Pairing the squares of a quadratic Hamiltonian

A particle in the plane has coordinates x, y and momenta p, q, with [x, p] = [y, q] = i. Find the lowest energy E₀ of H = (p − y)² + (x + y + q)² + (2x + 3y)² + (3y − p)².

E₀ is rounded down, and the product state's energy is rounded up. Percentages come from the rounded numbers as printed.

Number the squared operators in order, with [Lⱼ, Lₖ] = icⱼₖ. Then Lⱼ² + Lₖ² ≥ |cⱼₖ|, the difference being (Lⱼ ± iLₖ)†(Lⱼ ± iLₖ). The pairings give
  c₁₂ = −1 − 1 = −2 and c₃₄ = −2: H ≥ 4
  c₁₃ = −2 and c₄₂ = 1 + 3 = 4: H ≥ 6
  c₁₄ = 0 and c₂₃ = −3: H ≥ 3

Rotating L₂, L₃ and L₄ keeps H, and turns the first pairing's bound into n·(e ± b) for any unit vector n, where e and b are the two columns above. A rotation of all four makes two pairs that commute with each other, so the best n is sharp. Here e + b = (−4, 2, −3) and e − b = (0, −6, 3), with squared lengths 29 and 45. So E₀ = 3√5 > 6.708.

With symmetrized products, H = 5x² + 14xy + 2xq + 20y² − 8yp + 2yq + 2p² + q². The best centred product state has √(5·2) + √(20·1 − 1²) = √10 + √19 < 7.522, which is 12% too high, while the best plain pairing, 6, is 11% too low.